Local energies for two electrons on an open chain of six sites

The bonds ⟨ij⟩ are 1–2, 2–3, 3–4, 4–5, 5–6. An up and a down electron hop with amplitude −t, and have energy U on the same site and V on bonded sites. Enclose the lowest eigenvalue E₀ for
  (a) t = 3 on 3–4 and 2 elsewhere; U = 3; V = −4
  (b) t = 2; U = 3; V = 0

Bounds are rounded outwards (lower ones down, upper ones up). Percentages come from the rounded numbers as printed.

(a) Let ψ depend on the particles' sites, in the order named. No off-diagonal element is positive, so by Perron–Frobenius some ground state is nonnegative and has every symmetry. Up to the site permutation (1 6)(2 5)(3 4), and exchanging the electrons, the amplitudes (with their weights) are ψ₁ on [1,1] (2), ψ₂ on [1,2] (4), ψ₃ on [1,3] (4), ψ₄ on [1,4] (4), ψ₅ on [1,5] (4), ψ₆ on [1,6] (2), ψ₇ on [2,2] (2), ψ₈ on [2,3] (4), ψ₉ on [2,4] (4), ψ₁₀ on [2,5] (2), ψ₁₁ on [3,3] (2), ψ₁₂ on [3,4] (2). The weight w counts the configurations that share an amplitude. H is symmetric for the squared norm Σ wψ², and ⟨H⟩ = Σ wψ(Hψ)/Σ wψ². On the amplitudes, H acts as
  (Hψ)₁ = 3ψ₁ − 4ψ₂
  (Hψ)₂ = −2ψ₁ − 4ψ₂ − 2ψ₃ − 2ψ₇
  (Hψ)₃ = −2ψ₂ − 3ψ₄ − 2ψ₈
  (Hψ)₄ = −3ψ₃ − 2ψ₅ − 2ψ₉
  (Hψ)₅ = −2ψ₄ − 2ψ₆ − 2ψ₁₀
  (Hψ)₆ = −4ψ₅
  (Hψ)₇ = −4ψ₂ + 3ψ₇ − 4ψ₈
  (Hψ)₈ = −2ψ₃ − 2ψ₇ − 4ψ₈ − 3ψ₉ − 2ψ₁₁
  (Hψ)₉ = −2ψ₄ − 3ψ₈ − 2ψ₁₀ − 2ψ₁₂
  (Hψ)₁₀ = −4ψ₅ − 4ψ₉
  (Hψ)₁₁ = −4ψ₈ + 3ψ₁₁ − 6ψ₁₂
  (Hψ)₁₂ = −4ψ₉ − 6ψ₁₁ − 4ψ₁₂
The row sums are −1, −10, −7, −7, −6, −4, −5, −13, −9, −8, −7, −14, so E₀ ≥ −14 (Gershgorin).

For any positive ψ, the lowest level is a weighted average of the entry-by-entry ratios Hψ/ψ, as the overlap of ψ with that nonnegative ground state shows. So the least ratio is a lower bound (Barta), while ⟨H⟩ is an upper bound. ψ = (1, 2, 2, 2, 1, 1, 2, 4, 3, 2, 4, 6) gives Hψ = (−5, −18, −18, −14, −10, −4, −18, −41, −32, −16, −40, −60), with ratios of about −5, −9, −9, −7, −10, −4, −9, −10.25, −10.67, −8, −10, −10. The least gives E₀ ≥ −32/3 ≥ −10.6667, and ⟨H⟩ = (−10 − 144 − 144 − 112 − 40 − 8 − 72 − 656 − 384 − 64 − 320 − 720)/(2 + 16 + 16 + 16 + 4 + 2 + 8 + 64 + 36 + 8 + 32 + 72) = −1337/138 ≤ −9.6884.

ψ = (2, 4, 5, 4, 2, 1, 5, 12, 9, 5, 12, 18) gives Hψ = (−10, −40, −44, −37, −20, −8, −49, −119, −90, −44, −120, −180), with ratios of about −5, −10, −8.8, −9.25, −10, −8, −9.8, −9.92, −10, −8.8, −10, −10. The least gives E₀ ≥ −10, and ⟨H⟩ = (−40 − 640 − 880 − 592 − 160 − 16 − 490 − 5712 − 3240 − 440 − 2880 − 6480)/(8 + 64 + 100 + 64 + 16 + 2 + 50 + 576 + 324 + 50 + 288 + 648) = −719/73 ≤ −9.8493.

Hence −10 ≤ E₀ ≤ −9.8493, a gap of 2.6% of the trial energy's depth below the best unsymmetrized configuration (at −4). Numerically (uncertified) E₀ ≈ −9.8745, so the lower bound has 83% of the slack.

(b) Now
  (Hψ)₁ = 3ψ₁ − 4ψ₂
  (Hψ)₂ = −2ψ₁ − 2ψ₃ − 2ψ₇
  (Hψ)₃ = −2ψ₂ − 2ψ₄ − 2ψ₈
  (Hψ)₄ = −2ψ₃ − 2ψ₅ − 2ψ₉
  (Hψ)₅ = −2ψ₄ − 2ψ₆ − 2ψ₁₀
  (Hψ)₆ = −4ψ₅
  (Hψ)₇ = −4ψ₂ + 3ψ₇ − 4ψ₈
  (Hψ)₈ = −2ψ₃ − 2ψ₇ − 2ψ₉ − 2ψ₁₁
  (Hψ)₉ = −2ψ₄ − 2ψ₈ − 2ψ₁₀ − 2ψ₁₂
  (Hψ)₁₀ = −4ψ₅ − 4ψ₉
  (Hψ)₁₁ = −4ψ₈ + 3ψ₁₁ − 4ψ₁₂
  (Hψ)₁₂ = −4ψ₉ − 4ψ₁₁
The row sums are −1, −6, −6, −6, −6, −4, −5, −8, −8, −8, −5, −8, so E₀ ≥ −8.

ψ = (1, 2, 3, 3, 3, 2, 3, 5, 5, 5, 4, 5) gives Hψ = (−5, −14, −20, −22, −20, −12, −19, −30, −36, −32, −28, −36), with ratios of about −5, −7, −6.67, −7.33, −6.67, −6, −6.33, −6, −7.2, −6.4, −7, −7.2. The least gives E₀ ≥ −22/3 ≥ −7.3334, and ⟨H⟩ = (−10 − 112 − 240 − 264 − 240 − 48 − 114 − 600 − 720 − 320 − 224 − 360)/(2 + 16 + 36 + 36 + 36 + 8 + 18 + 100 + 100 + 50 + 32 + 50) = −813/121 ≤ −6.7190.

ψ = (3, 7, 10, 11, 10, 6, 9, 15, 18, 17, 14, 19) gives Hψ = (−19, −44, −66, −76, −68, −40, −61, −102, −124, −112, −94, −128), with ratios of about −6.33, −6.29, −6.6, −6.91, −6.8, −6.67, −6.78, −6.8, −6.89, −6.59, −6.71, −6.74. The least gives E₀ ≥ −76/11 ≥ −6.9091, and ⟨H⟩ = (−114 − 1232 − 2640 − 3344 − 2720 − 480 − 1098 − 6120 − 8928 − 3808 − 2632 − 4864)/(18 + 196 + 400 + 484 + 400 + 72 + 162 + 900 + 1296 + 578 + 392 + 722) = −1899/281 ≤ −6.7580.

Hence −6.9091 ≤ E₀ ≤ −6.7580, a gap of 2.2% of the trial energy's depth below the best unsymmetrized configuration (at 0). Numerically E₀ ≈ −6.7619, so the lower bound has 97% of the slack.